Is there a complete gap above band 1 of a square lattice with plane group p4mm?

An atom in the infinite continuum has H = −∇² + V with

V = 0.8 (cos x + cos y) − 0.6 cos 2x cos 2y.

Lengths are in units of a/2π and energies of (2πħ/a)²/2m, for a square of side a. Reciprocal vectors G = (h, j) have integer entries, and |G|² = h² + j². Bound Δ = min E₂(k) − max E₁(k), over the whole Brillouin zone of the primitive cell.

Bounds are rounded outwards (lower ones down, upper ones up), and squared distances are rounded up. Percentages and bounds on Δ come from the printed numbers, unless marked “before rounding” or “by slope”.

Term by term, V ≥ v = −(0.8×2 + 0.6×1) = −2.2. Treated as separate oscillators (uncertified), the wells give Δ ≈ 1.2.

well at (in units of π) | per primitive cell | V | curvatures κ | quanta √(2κ) | lowest level
(1, 1) | 1 | −2.20 | 3.20, 3.20 | 2.53, 2.53 | 0.33
(0, 1) | 2 | −0.60 | 1.60, 3.20 | 1.79, 2.53 | 1.56
(0, 0) | 1 | 1.00 | 1.60, 1.60 | 1.79, 1.79 | 2.79

Symmetry and time reversal leave 1/8 of the zone, a triangle with corners Γ = (0, 0), X = (1/2, 0) and M = (1/2, 1/2), where |k|² ≤ 1/2. Plane waves up to a cutoff give upper bounds. On the rest H(k) ≥ d(G) = (|G| − |k|max)² − 2.2. If every d exceeds 0.8, subtracting Σ V|G⟩⟨G|V/(d − 0.8) over them (Schur) gives a lower matrix, whose levels below 0.8 are lower bounds at every k. Where a coarse search puts the edges, the two matrices give:

G² up to | waves | least d | E₁ at M | E₂ at X
2 | 9 | (√4 − 0.707)² − 2.2 ≈ −0.5 | ≤ −0.373, no lower bound | ≤ 0.355, no lower bound
5 | 21 | (√8 − 0.707)² − 2.2 ≈ 2.3 | [−0.493, −0.449] | [0.276, 0.305]
13 | 45 | (√16 − 0.707)² − 2.2 ≈ 8.6 | [−0.46226, −0.46127] | [0.29659, 0.29698]
29 | 97 | (√32 − 0.707)² − 2.2 ≈ 22.3 | [−0.461974, −0.461971] | [0.296725, 0.296726]

With 97 waves, the symmetry points and corners show that Δ ≤ 0.297 + 0.462 = 0.759:

k | levels for V = 0 | E₁ | E₂
Γ | 0, 1 (×4) | [−0.548, −0.547] | [0.710, 0.711]
X | 1/4 (×2) | [−0.505, −0.504] | [0.296, 0.297]
M | 1/2 (×4) | [−0.462, −0.461] | [0.346, 0.347]

In between, use that H(k) − |k|² is affine in k. Cut the domain into six cells and freeze the lowest state of each centre. Its energy is at least E₁ and convex in k, so the corners prove E₁ ≤ −0.449:

corners | top Ritz value there
Γ, (1/4, 0), (1/4, 1/4) | −0.523, −0.517, −0.481
(1/4, 0), X, (1/4, 1/4) | −0.515, −0.463, −0.479
(1/4, 1/4), X, (1/2, 1/4) | −0.466, −0.475, −0.468
(1/4, 1/4), (1/2, 1/4), (3/8, 3/8) | −0.486, −0.461, −0.467
(3/8, 3/8), (1/2, 1/4), (1/2, 3/8) | −0.463, −0.474, −0.464
(3/8, 3/8), (1/2, 3/8), M | −0.463, −0.463, −0.449

For E₂, cut the domain afresh, and in each cell add to the lower matrix a large multiple of the projector on the centre's lowest state. That has rank one, so the least eigenvalue μ is still at most E₂. For any point c, μ − |k − c|² is concave in k, so its least value at the corners bounds the whole cell. With rounded entries this gives E₂ ≥ 0.279:

corners | μ there | c | squared distance to c | least difference
Γ, (1/4, 0), (1/4, 1/4) | 0.687, 0.427, 0.429 | (0.25, 0.12) | 0.077, 0.015, 0.017 | 0.412
(1/4, 0), (3/8, 0), (3/8, 1/8) | 0.424, 0.330, 0.336 | (0.38, 0.04) | 0.019, 0.002, 0.008 | 0.328
(1/4, 0), (3/8, 1/8), (1/4, 1/4) | 0.430, 0.331, 0.444 | (3/8, 1/8) | 0.032, 0, 0.032 | 0.331
(1/4, 1/4), X, (1/2, 1/4) | 0.419, 0.286, 0.309 | (0.5, 0.08) | 0.092, 0.007, 0.029 | 0.279
(1/4, 1/4), (1/2, 1/4), M | 0.411, 0.309, 0.302 | (0.5, 0.39) | 0.083, 0.020, 0.013 | 0.289
(3/8, 0), X, (3/8, 1/8) | 0.329, 0.287, 0.336 | X | 0.016, 0, 0.032 | 0.287

Conversely, E₁ ≥ −0.461974 at M and E₂ ≤ 0.296726 at X, so Δ ≤ 0.758700. The slack is the distance to that, as a share of its size. Now bisect the worst cell repeatedly, each half keeping its parent's bound if that is better. Here the corner values and distances aren't rounded. For comparison, the last column uses only that √(E + 2.2) has slope at most 1 in k, with at least as many cells.

cells | max E₁ ≤ | min E₂ ≥ | Δ ≥ | slack | time | Δ ≥, by slope
1 + 1 | −0.310 | 0.173 | 0.483 | 36% | 11 ms | −1.289
6 + 6 | −0.449 | 0.280 | 0.729 | 3.9% | 74 ms | −0.206
24 + 24 | −0.461971 | 0.296686 | 0.758657 | 0.0057% | 0.3 s | 0.351

So 0.758657 ≤ Δ ≤ 0.758700, and the gap is complete. Before rounding, the cutoff's uncertainty in the two levels behind the upper bound makes up 7.3% of this interval. Discarding the cells whose bounds rule them out puts the maximum within 0.0079 of M and the minimum within 0.016 of X, up to symmetry, so the gap is indirect. The oscillator estimate is about 1.6 times the gap.

The same proof at other depths gives:

V scaled by | max E₁ | min E₂ | Δ
0.25 | [0.289, 0.290] | [0.324, 0.325] | [0.034, 0.036]
0.5 | [0.057, 0.058] | [0.351, 0.352] | [0.293, 0.295]
0.75 | [−0.193, −0.192] | [0.339, 0.340] | [0.531, 0.533]
1 | [−0.461974, −0.461971] | [0.296686, 0.296726] | [0.758657, 0.758700]